Exactly solvable pieces for the spin-1/2 Heisenberg model on the bond-decorated dice lattice, J = (1, 1)

Spins 1/2 sit on the infinite dice lattice with an extra site on every bond. Its 2D cell has nine sites (A, B1, B2, C1 to C6), and C1(1,0) is C1 shifted by (1,0) cells. Each cell's twelve bonds form two symmetry classes:
class 1, J₁ = 1: B1–C1, B1–C2, B1–C3, B2–C4, B2–C5, B2–C6 (making three-arm stars)
class 2, J₂ = 1: A–C1(1,0), A–C2, A–C3(0,1), A–C4, A–C5(1,−1), A–C6(1,0) (making six-arm stars)
H = Σ J Sᵢ·Sⱼ counts each bond once, with ħ = 1. Bound the ground-state energy per site, e.

Decimal bounds are rounded outwards (lower ones down, upper ones up). Gaps and percentages come from the printed numbers.

Let cₖ be the mean of ⟨S·S⟩ over class k. The classes have 2/3 and 2/3 bonds per site, so e = (2/3)c₁ + (2/3)c₂. An operator inequality on a small piece, averaged over its symmetry copies, constrains c₁ and c₂ in any state. Minimizing e under such constraints gives a lower bound. A piece's sites are numbered as listed, and a sum of spins shares its letter with its quantum number.

Single bonds allow −3/4 ≤ c₁, c₂ ≤ 1/4, so e ≥ −1, with the optimum c = (−3/4, −3/4).

Stars.
(a) On the three-arm star {B1, C1, C2, C3}, K = S₂+S₃+S₄ and T = S₁+K give S₁·K = (1/2)T(T+1) − (1/2)K(K+1) − 3/8, with minimum −5/4 at (K, T) = (3/2, 1) (next −3/4 at (1/2, 0), then 1/4 at (1/2, 1)). Its three bonds of class 1 give 3c₁ ≥ −5/4, which the last optimum's −9/4 violates.
(b) On the six-arm star {A, C2, C4, C1(1,0), C3(0,1), C6(1,0), C5(1,−1)}, K = S₂+…+S₇ and T = S₁+K give S₁·K = (1/2)T(T+1) − (1/2)K(K+1) − 3/8, with minimum −2 at (K, T) = (3, 5/2) (next −3/2 at (2, 3/2), then −1 at (1, 1/2)). Its six bonds of class 2 give 6c₂ ≥ −2, which the last optimum's −9/2 violates.
By (a) and (b), e = (2/9)(3c₁) + (1/9)(6c₂) ≥ −5/18 − 2/9 = −1/2, now at c = (−5/12, −1/3).

Trial states give upper bounds.
Put C1, C2, C3, C4, C5 and C6 down and A, B1 and B2 up in every cell. Then 6 of 6 and 6 of 6 bonds are antiparallel, so c = (−1/4, −1/4) and e ≤ −1/3 < −0.3333.
On each antiparallel bond, with i up and j down, now apply exp(−2iθ SˣᵢSʸⱼ), and write s = sin θ, u = cos θ. These gates commute, and a partner of spin S shortens a site's mean spin by u^(2S). Summing 2S over a site's partners gives m = 6 (A), 3 (B1, B2) and 2 (C1, C2, C3, C4, C5, C6). With g = uᵐ⁻¹, a gated bond's ⟨S·S⟩ is multiplied by gᵢgⱼ + s(gᵢ + gⱼ):
  c₁ = −(1/4)u³ − (1/4)su − (1/4)su²
  c₂ = −(1/4)u⁶ − (1/4)su − (1/4)su⁵
At s = 0.34, c ≈ (−0.3630, −0.3154) and e ≤ −0.4522.
Or isolate the two-arm stars {A, C2, C4}, {B1, C1, C3} and {B2, C5, C6}, repeated in every cell. Rotation-averaged ground states make all other bonds vanish. On {A, C2, C4}, K = S₂+S₃ and T = S₁+K give S₁·K = (1/2)T(T+1) − (1/2)K(K+1) − 3/8, with minimum −1 at (K, T) = (1, 1/2). So e ≤ (−3 × 1)/9 = −1/3 < −0.3333.

Each row keeps the pieces above it, except in the last column. Gaps run from the exact fractions above to the −0.4522 of the gated state, relative to its magnitude.
pieces added | inequalities kept for these pieces (the strongest for each left side) | e ≥ | gap | e ≥ from these and single bonds
single bonds | 4 | −1.0000 | 121% | −1.0000
stars | 3 | −0.5000 | 11% | −0.5000
Of the inequalities kept in all rows together, one isn't printed above, as no bound in the table needs it.

So −0.5000 ≤ e ≤ −0.4522. The gated state leaves slack 0.1610 in (a) and 0.1076 in (b). Multiplied by 2/9 and 1/9, that is 75% and 25% of the gap of 0.0478. With e ≤ −0.4522, the inequalities above force −0.417 ≤ c₁ ≤ −0.344; −0.334 ≤ c₂ ≤ −0.261. Separable pairs have c₁ ≥ −1/4 and c₂ ≥ −1/4, so there are entangled bonds in classes 1 and 2.